Excited levels of the tanh-regularized Coulomb potential, bounded by tangent power laws

In the continuum in three dimensions, H = −½∇² + V(r) in atomic units, with V(r) = −tanh(0.02r)/r. A level (n,ℓ) has n radial nodes and angular momentum ℓ. Bound (0,5), (1,4), (2,2), (3,1), (0,6), (4,0), (3,4), (2,8) and (0,20), with errors relative to each level's binding energy.

Bounds are rounded outwards (lower ones down, upper ones up). Errors and gaps come from the printed numbers; errors marked "under" are worst cases, rounded up.

Here V′ = tanh(0.02r)/r² − (0.02 − 0.02 tanh²(0.02r))/r is positive, and V″ = 0.04/r² − 0.04 tanh²(0.02r)/r² − 0.0008 tanh³(0.02r)/r + (0.0008/r − 2/r³) tanh(0.02r). If V is a convex function of h(r), each tangent c + a h lies below V and bounds every level from below, by min–max. Concavity gives upper bounds. Any contact radius t is valid. The tables round the best t, and give the tangent's a and c, the level in the potential a h, and the bound that results. Errors are measured from the middle of the node count's intervals, in the last table.

For h = −1/r, rV″ + 2V′ = 0.0008(1 − tanh²(0.02r)) tanh(0.02r) is positive, so V is convex in h. Then a = −0.02t + tanh(0.02t) + 0.02t tanh²(0.02t) and c = 0.02(tanh²(0.02t) − 1). The Coulomb levels give E ≥ c − 0.5a²/N², with N = n + ℓ + 1. This is best where t³V′ = t(−0.02t + tanh(0.02t) + 0.02t tanh²(0.02t)) equals N².
level | N | t | a | c | level of a h | lower | error
(0,5) | 6 | 66 | 0.5385 | −0.004974 | −0.004028 | −0.00901 | 4.2%
(1,4) | 6 | 66 | 0.5385 | −0.004974 | −0.004028 | −0.00901 | 13%
(2,2) | 5 | 57 | 0.4305 | −0.006735 | −0.003707 | −0.01045 | 27%
(3,1) | 5 | 57 | 0.4305 | −0.006735 | −0.003707 | −0.01045 | 40%
(0,6) | 7 | 76 | 0.6438 | −0.003485 | −0.004229 | −0.00772 | 3.7%
(4,0) | 5 | 57 | 0.4305 | −0.006735 | −0.003707 | −0.01045 | 54%
(3,4) | 8 | 87 | 0.7384 | −0.002319 | −0.004260 | −0.00658 | 26%
(2,8) | 11 | 130 | 0.9323 | −0.000436 | −0.003592 | −0.00403 | 8.1%
(0,20) | 21 | 440 | 0.999999155 | −0.00000000182 | −0.00113378493 | −0.0011337868 | under 0.0003%

For h = r², rV″ − V′ = 0.06/r − 0.06 tanh²(0.02r)/r + (0.0008 − 3/r²) tanh(0.02r) − 0.0008 tanh³(0.02r) is negative, so V is concave in h. Then a = 0.01(−1 + 50 tanh(0.02t)/t + tanh²(0.02t))/t² and c = 0.01(1 − 150 tanh(0.02t)/t − tanh²(0.02t)). The oscillator gives E ≤ c + M√(0.5a), with M = 4n + 2ℓ + 3. This is best where t³V′ = t(−0.02t + tanh(0.02t) + 0.02t tanh²(0.02t)) equals 0.25M².
level | M | t | a | c | level of a h | upper | error
(0,5) | 13 | 71 | 8.289×10⁻⁷ | −0.016708 | 0.008369 | −0.00833 | 3.6%
(1,4) | 15 | 81 | 6.488×10⁻⁷ | −0.015672 | 0.008543 | −0.00712 | 10%
(2,2) | 15 | 81 | 6.488×10⁻⁷ | −0.015672 | 0.008543 | −0.00712 | 14%
(3,1) | 17 | 93 | 4.854×10⁻⁷ | −0.014442 | 0.008375 | −0.00606 | 19%
(0,6) | 15 | 81 | 6.488×10⁻⁷ | −0.015672 | 0.008543 | −0.00712 | 4.4%
(4,0) | 19 | 106 | 3.5804×10⁻⁷ | −0.0131889 | 0.0080390 | −0.00514 | 24%
(3,4) | 23 | 139 | 1.7684×10⁻⁷ | −0.010556 | 0.006839 | −0.00371 | 29%
(2,8) | 27 | 184 | 7.941×10⁻⁸ | −0.008116 | 0.005380 | −0.00273 | 27%
(0,20) | 43 | 460 | 5.1368×10⁻⁹ | −0.0032609 | 0.0021792 | −0.001081 | 4.7%

A validated node count gives the true levels. They are shown with the gap between the best bounds above, the uncertified mean radius, and the local power 1 + rV″/V′ there:
level | E between | envelope gap | ⟨r⟩ | power
(0,5) | −0.008645 and −0.008644 | 7.9% | 71.4 | 0.25
(1,4) | −0.007941 and −0.007940 | 24% | 81.9 | 0.001
(2,2) | −0.008261 and −0.008260 | 40% | 81.6 | 0.01
(3,1) | −0.007485 and −0.007484 | 59% | 92.3 | −0.21
(0,6) | −0.007445 and −0.007444 | 8.1% | 81.7 | 0.01
(4,0) | −0.006766 and −0.006765 | 78% | 104 | −0.40
(3,4) | −0.005216 and −0.005215 | 55% | 131 | −0.70
(2,8) | −0.003727 and −0.003726 | 35% | 168 | −0.89
(0,20) | −0.001133786 and −0.001133784 | 4.7% | 452 | −1.00

Of the eight steps between these levels in order of energy, the envelopes prove (2,8) < (0,20). Convexity in −1/r itself (Baumgartner–Grosse–Martin) puts (1,4) above (0,5), (3,1) above (2,2) and (4,0) above (3,1), in fact by 0.00070, 0.00078 and 0.00072. Concavity in r² puts (2,2) below (1,4) and (1,4) below (0,6), in fact by 0.00032 and 0.00050.